42 spin-polarized electrons in a three-dimensional parabolic dot

N = 42 spin-polarized electrons have H = Σ½(pᵢ² + rᵢ²) + ΣV(rᵢⱼ) on ℝ³, in oscillator units, with V = 0.5/r for each of 861 pair distances r. This is Hooke's atom with ω = 4 in atomic units. E is the ground-state energy.

Bounds are rounded outwards (lower ones down, upper ones up). Gaps come from the printed numbers.

Filling shells gives 1 × 1.5 + 3 × 2.5 + 6 × 3.5 + 10 × 4.5 + 15 × 5.5 + 7 × 6.5 = 203 for V = 0, of which 201.5 is internal. Keeping fractions x of the internal kinetic energy and y of the trap leaves 201.5√(xy).

Tangent: convexity in r² gives 1/r ≥ 3/(2 × 3.65) − r²/(2 × 3.65³). Over 861 pairs that uses 42 × 0.5/3.65³ = 0.43186 of the trap, so E ≥ 1.5 + 201.5√0.56814 + 645.75/3.65, at least 330.29.

Pairs: give them 0.02 of the kinetic energy and 0.47 of the trap, as 0.04p²/42 + 0.47r²/84 + 0.5/r each. Its levels are certified to be at least 0.2155 in odd states. So E ≥ 1.5 + 201.5√(0.98 × 0.53) + 861 × 0.2155 ≥ 332.26. Giving them everything, as Hall and Post do, yields 283.13.

Onsager: centre a countercharge 42 on the centre of mass, ρ = 0, filling a ball of radius 3.5. Its potential is at least 63(1 − ρ²/36.75)/3.5, and its self-energy is 1058.4/3.5. Spreading each electron in a ball of radius 3.5/∛42 costs at most 0.9∛42/3.5. As field energy is positive, ΣV + 0.48980 × ½Σρᵢ² ≥ 0.5 × (453.600 − 37.541) up to rounding, so E ≥ 1.5 + 201.5√0.51020 + 208.030, at least 353.45.

From above, average the C(21, 7) determinants of least quanta at internal frequency Ω. By relative quanta q, with 1/r in units of √(Ω/2π):
q | pairs | ⟨1/r⟩ | product
1 | 61467/256 | 4/3 | 320.141
3 | 19845/64 | 1 | 310.078
5 | 27489/128 | 5/6 | 178.965
7 | 5397/64 | 35/48 | 61.489
9 | 3003/256 | 21/32 | 7.698
The sum is 878.371, so the energy is 1.5 + 100.75(Ω + 1/Ω) + 175.210√Ω, and Ω = 0.7 gives E ≤ 362.55.

Relative to the shift 362.55 − 203, the gaps are 20% for the tangent, 19% for pairs and 5.7% for Onsager, so 353.45 ≤ E ≤ 362.55.

For other N:
N | free | tangent point | tangent bound | radius | Onsager | Ω | upper
21 | 80.5 | 3.1 | 115.87 | 3.05 | 120.71 | 0.77 | 124.36
41 | 196.5 | 3.6 | 318.33 | 3.5 | 340.32 | 0.7 | 349.14
43 | 209.5 | 3.65 | 342.40 | 3.5 | 366.72 | 0.7 | 376.11
84 | 504 | 4.25 | 954.84 | 4.1 | 1049.61 | 0.62 | 1071.22